Sums of squares for a spin-½ chain of period two with XIX, ZZ and Z terms

Each cell n ∈ ℤ has two spins ½, with Pauli matrices (Xₙ, Yₙ, Zₙ) and (X′ₙ, Y′ₙ, Z′ₙ), and

H = Σₙ [XₙXₙ₊₁ − Z′ₙZₙ₊₁ + Zₙ].

Bound the ground-state energy per cell, e, by writing H as a constant plus squares.

Bounds are rounded outwards (lower ones down, upper ones up), but values after ≈ are rounded to the nearest. Gaps come from the printed numbers.

Term by term, e ≥ −3. Anticommuting terms do better: (X₁X₂ − Z′₁Z₂)² = 2, which leaves Z₁, so e ≥ −1 − √2 ≥ −2.415.

A square A†A has a nonnegative mean, and a Pauli string's lies in [−1, 1]. Write ≃ for equality once summed over translates.
A = 2 + Z₂ − Z′₁Z₂ + X₁X₂ has A†A = 7 − 2Z′₁ + 4Z₂ − 4Z′₁Z₂ + 4X₁X₂ ≃ 7 + 4Z₁ − 2Z′₁ − 4Z′₁Z₂ + 4X₁X₂.
The summand of H is then ≃ 0.25 A†A − 1.75 + 0.5 Z′₁, so e ≥ −1.75 − 0.5 = −2.25.

A better choice:
B = 12 + Z₂ − 10Z′₁Z₂ − 3Y₁Y₂ + 4X₂X₃ has B†B = 270 − 20Z′₁ + 24Z₂ − 240Z′₁Z₂ − 72Y₁Y₂ + 96X₂X₃ ≃ 270 + 24Z₁ − 20Z′₁ − 240Z′₁Z₂ + 96X₁X₂ − 72Y₁Y₂.
C = 6 + 3Z₁ + 3Z₂ + 4X₁X₂ + 2Y₁Y₂ has C†C = 74 + 36Z₁ + 36Z₂ + 48X₁X₂ + 24Y₁Y₂ + 2Z₁Z₂ ≃ 74 + 72Z₁ + 48X₁X₂ + 24Y₁Y₂ + 2Z₁Z₂.
The summand of H is then ≃ (1/240) B†B + (1/80) C†C − 41/20 + (1/12) Z′₁ − (1/40) Z₁Z₂, so e ≥ −41/20 − 1/12 − 1/40 = −259/120 ≈ −2.1583.

Matrix-product states of bond dimension χ give e ≤ −2.1270 (χ = 2 to 32). From its unrounded means, the best has ⟨B†B⟩ = 2.32 and ⟨C†C⟩ = 1.587. With their weights these contribute 0.0097 + 0.0198 = 0.0295 to its excess of about 0.0313 over −259/120, and the leftover strings the rest. The best product state found has −2.0000, which puts the correlation energy at about 0.1270. Gaps to −2.1270 below are fractions of that.

A semidefinite program finds the best squares built from all strings, of limited length, in a window of sites (ordered 1, 1′, 2, …), with leftover terms of H bounded by their size:

most factors | most sites spanned | window | strings | e ≥ | gap | time
1 | 1 | 4 | 13 | −2.415 | 227% | 0.01 s
1 | 1 | 12 | 37 | −2.318 | 150% | 0.02 s
2 | 2 | 4 | 40 | −2.237 | 87% | 0.02 s
2 | 2 | 10 | 112 | −2.1351 | 6.4% | 0.04 s
2 | 3 | 6 | 100 | −2.155 | 22% | 0.04 s
3 | 3 | 4 | 112 | −2.237 | 87% | 0.04 s
3 | 3 | 6 | 208 | −2.155 | 22% | 0.09 s
2 | 3 | 10 | 184 | −2.1302 | 2.5% | 0.1 s
3 | 3 | 8 | 304 | −2.1358 | 6.9% | 0.2 s
3 | 3 | 12 | 496 | −2.1284 | 1.1% | 0.8 s
3 | 4 | 6 | 397 | −2.155 | 22% | 0.2 s
4 | 4 | 6 | 640 | −2.155 | 22% | 0.7 s
4 | 4 | 8 | 1024 | −2.1358 | 6.9% | 1 s

So −2.1284 ≤ e ≤ −2.1270. The lower bound comes from the row (3, 3, 12), by a separate certificate that is not printed.

uncertified mean | best row's optimum | trial state
XₙXₙ₊₁ | −0.266 | −0.259
Z′ₙZₙ₊₁ | 0.931 | 0.934
Zₙ | −0.931 | −0.934
Z′ₙ | −1.000 | −1.000
YₙYₙ₊₁ | 0.225 | 0.225
ZₙZₙ₊₁ | 0.927 | 0.931